Bose–Hubbard model on the simple cubic lattice at fixed chemical potential: moment bootstrap

Each site of the infinite simple cubic lattice holds any number of bosons, n = b†b. A site has 6 neighbours.
H = −Σ_⟨ij⟩ (b_i†b_j + h.c.) + 5 Σ n_i(n_i − 1) − Σ n_i.
Bound e, the lowest energy per site over all particle numbers.

Bounds and proved ranges are rounded outwards (lower ends down, upper ends up). Gaps come from the rounded bounds.

For a first lower bound, dropping (b_i − b_j)†(b_i − b_j) ≥ 0 from every bond leaves 5n(n − 1) − 7n on each site. For n = 0, 1, 2, … this convex function starts 0, −7, −4, 9, so e ≥ −7.

Trial states give the upper bounds −3.713 from a mean-field product with ⟨n⟩ = 0.97 and |⟨b⟩| = 0.91; −3.738 from a product of clusters of 4 sites.

The bootstrap works with the moments of a large periodic lattice's ground state, which stays a ground state when averaged over the space group, complex conjugation and the global phase. Let 1 be a neighbour of site 0, and average over the choices. Then
e = −⟨n⟩ + 5⟨b†²b²⟩ − 6⟨b₀†b₁⟩.
Minimizing this under constraints that the ground state obeys gives a lower bound. For any operators O, the matrix ⟨O†O′⟩ is positive (positivity), and ⟨[H, O]⟩ = 0 (stationarity). As no O can lower the energy, the matrix G(O, O′) = ½⟨O†[H, O′] + O′†[H, O]⟩ is positive too (stability). For example,
G(b, b) = ⟨n⟩ − 10⟨b†²b²⟩ + 6⟨b₀†b₁⟩
G(b†, b†) = −1 + 19⟨n⟩ + 10⟨b†²b²⟩ − 6⟨b₀†b₁⟩
G(n, n) = 6⟨b₀†b₁⟩
G(b², b²) = −8⟨b†²b²⟩ − 20⟨b†³b³⟩ + 12⟨b₀†²b₀b₁⟩
G(b†b², b†b²) = −9⟨b†²b²⟩ − 29⟨b†³b³⟩ − 10⟨b†⁴b⁴⟩ + 12⟨b₀†²b₀b₁⟩ + 6⟨b₀†³b₀²b₁⟩
G(b†², b†²) = 16 + 152⟨n⟩ + 128⟨b†²b²⟩ + 20⟨b†³b³⟩ − 24⟨b₀†b₁⟩ − 12⟨b₀†²b₀b₁⟩
G(b, b†b²) = −9⟨b†²b²⟩ − 10⟨b†³b³⟩ + 6⟨b₀†²b₀b₁⟩

The first rung is positivity for the operators 1, b₀², b₀³, and b, b† and n on site 0 and its 6 neighbours. Later rungs add stationarity and stability, which grow with the moments in use, and these groups of operators with their adjoints (not counting any that the first rung has):
hops (12 operators): b_i†b_j, n_j on bonds at site 0
far (36 operators): b within two steps
cubics (62 operators): b_i, n_i b_i, n_i b_j, b_i†b_j² on the hops' bonds
pairs (25 operators): b_i², b_i b_j there
quartics (37 operators): b_i†²b_i², b_i†²b_i b_j, n_i n_j there
integers: ⟨O†(n₀ − m)(n₀ − m − 1)O′⟩ is positive, for m = 0…3 and O of degree 2 or less
Each dual certificate is checked in interval arithmetic. Its residual is controlled by a priori bounds ⟨b†ᵏbᵏ⟩ ≤ 1.7, 1.2, 1.2, 1.2, … for k = 1, 2, …, which follow from G(bᵏ, bᵏ) ≥ 0.

Each row keeps the earlier constraints. Where there was a choice, the first column shows the gap that each candidate would leave, and the best was taken. Gaps to −3.738 are relative to the size of the best trial state's hopping energy, which is 4.93.
gap if added | added | moments | largest matrix | e ≥ | gap | seconds (other candidates excluded)
– | first rung | 9 | 8 | −7.201 | 70% | 0.03
– | stationarity and stability | 15 | 8 | −7.201 | 70% | 0.03
hops 15%, far 70%, cubics 15%, pairs 70%, quartics 56%, integers 66% | hops | 58 | 20 | −4.484 | 15% | 0.07
far 15%, cubics 9.1%, pairs 11%, quartics 8.4%, integers 15% | quartics | 138 | 57 | −4.154 | 8.4% | 0.2
far 8.4%, cubics 6.9%, pairs 8.2%, integers 7.5% | cubics | 355 | 57 | −4.076 | 6.9% | 1
far 5.2%, pairs 6.8%, integers 6.8% | far | 495 | 57 | −3.994 | 5.2% | 2
pairs 5.2%, integers 5.1% | integers | 495 | 57 | −3.989 | 5.1% | 3
– | pairs | 495 | 57 | −3.984 | 5.0% | 2
The last rung has 46 stationarity equations. Its gap is 12% without stability, 9.1%* without quartics, 7.5% without hops, 7.3% without cubics, 6.7% without far, 5.2% without integers, 5.1% without pairs and 5.1% without stationarity. An asterisk means that the solver stalled short of the optimum, and the entry is the best that was certified with those constraints or some of them.

Some optimal moments of the first and last rungs follow. They are uncertified, and quantities at an optimum use their unrounded values. Extremizing a moment on the last rung, with the energy held below the best trial state's, proves a range for it. A dash marks a first-rung moment that isn't in e.
moment | first rung | last rung | proved range
⟨n⟩ | 1.20 | 0.99 | 0.90 to 1.08
⟨b†²b²⟩ | 0.24 | 0.41 | 0.30 to 0.50
⟨b₀†b₁⟩ | 1.20 | 0.84 | 0.72 to 0.90
⟨n₀n₁⟩ | – | 0.92 | 0.76 to 1.11
⟨b†³b³⟩ | – | 0.080 | 0.041 to 0.115
At the last optimum, G(b, b†b²)² ≤ G(b, b) G(b†b², b†b²) reads 1.13² ≤ 1.93 × 1.61. The bounds leave open whether the density is exactly 1. In all, −3.984 ≤ e ≤ −3.738. Fitted to the last rung's moments, the operator A ≈ b₀ + 0.86n₀b₀ − 0.24 Σ_j b_j + 0.021n₀ Σ_j b_j − 0.064 Σ_j n_j b_j has ⟨A†A⟩ = 0.0027 before rounding, against 0.99 for its first term alone, so its square is a nearly tight constraint.

With stationarity, stability, hops, quartics and cubics added, at other chemical potentials:
coefficient of Σ n | e ≥ | trial state's e | ⟨n⟩
4 | −0.49 | −0.35 | 0.19 to 0.49
3/2 | −1.92 | −1.65 | 0.53 to 0.84
−7/2 | −6.90 | −6.51 | 1.08 to 1.39
−6 | −10.38 | −9.94 | 1.35 to 1.65